Inner projections for two particles on a 3-sphere, with Lorentzian repulsion

Two spin-½ fermions on the surface of a 3-sphere in ℝ⁴ have H = −½(∇₁² + ∇₂²) + V, with V = 2/(1 + r²) along the chord r, for unit radius. E is the second level of symmetry ³Dᵉ, whose states are functions of r times x₁y₁ − x₂y₂.

Bounds are rounded outwards (lower ones down, upper ones up). Gaps come from the printed numbers.

Write the state as f(r) times the free state with orbital momenta 0 and 2. On f, H = 4 + K + V, and means ⟨…⟩ have the weight r⁴(4 − r²)^(3/2) on [0, 2]. Here Krᵏ = ¼k(k + 8) rᵏ − k(k + 3) rᵏ⁻², so Kr² = −10 + 5r² and Kr³ = −18r + (33/4)r³. Its levels are 0, 5, 12, 21, … ⟨Krᵏ⟩ = 0 and ⟨r⟩ = μ = (4096/945)/π ≈ 1.379680 give ⟨r²⟩ = 2, ⟨r³⟩ = (24/11)μ, ⟨r⁴⟩ = 14/3, ⟨r⁵⟩ = (768/143)μ, ⟨r⁶⟩ = 12, ⟨r⁷⟩ = (2048/143)μ and ⟨r⁸⟩ = 33.

Schwarz's inequality gives V ≥ |g⟩⟨g|/⟨g²/V⟩ for any g. Choosing g = (K − ε)f makes this weaker repulsion solvable: it lifts as many of K's levels above ε as the quadratic form G = ⟨fg⟩ + ⟨g²/V⟩ has negative directions. Try f = 1 − (1/2)r², with Kf = 5 − (5/2)r² and 1/V = (1 + r²)/2:
⟨f²⟩ = ⟨1 − r² + (1/4)r⁴⟩ = 1 − 2 + 7/6 = 1/6
⟨(1 + r²)f²⟩ = ⟨1 − (3/4)r⁴ + (1/4)r⁶⟩ = 1 − 7/2 + 3 = 1/2.
So G = (1/4)(ε − 5)² − (1/6)(ε − 5), negative from 5.000 to 5.667. Hence E − 4 ≥ 5.666.

At ε = 5.808, one of two levels must be lifted:
f = 1 − 0.365r² − 0.0833r³
g = −2.158 + 1.4994r + 0.29492r² − 0.2034186r³
⟨fg⟩ ≈ ⟨−2.158 + 1.4994r + 1.08259r² − 0.5709382r³ − 0.23254582r⁴ + 0.049680953r⁵ + 0.016944769r⁶⟩ ≈ −0.156526
⟨g²/V⟩ ≈ ⟨2.328482 − 3.2357052r + 2.8161448r² − 2.3545248r³ + 0.22614587r⁴ + 0.82118817r⁵ − 0.24082738r⁶ − 0.059992214r⁷ + 0.020689563r⁸⟩ ≈ 0.156486.
G ≈ −0.000040 < 0, so E − 4 ≥ 5.808. Bazley's projection on 2, 3, 4, 8 and 16 of K's eigenfunctions gives 5.727, 5.8006, 5.8082, 5.80931503 and 5.809315381.

Building f from the first n of 1, r², r³, …, with Rayleigh–Ritz in the same, encloses E − 4. Gaps are relative to V's shift of this level, about 0.809.
n | lower | upper | gap | time
3 | 5.8082 | 5.8094 | 0.15% | 50 ms
4 | 5.809255 | 5.809318 | 0.0078% | 20 ms
6 | 5.8093123 | 5.8093155 | 0.00040% | 20 ms
8 | 5.809315370 | 5.809315382 | 1.5×10⁻⁶% | 40 ms
So, with Bazley's lower bound, 9.809315381 ≤ E ≤ 9.809315382.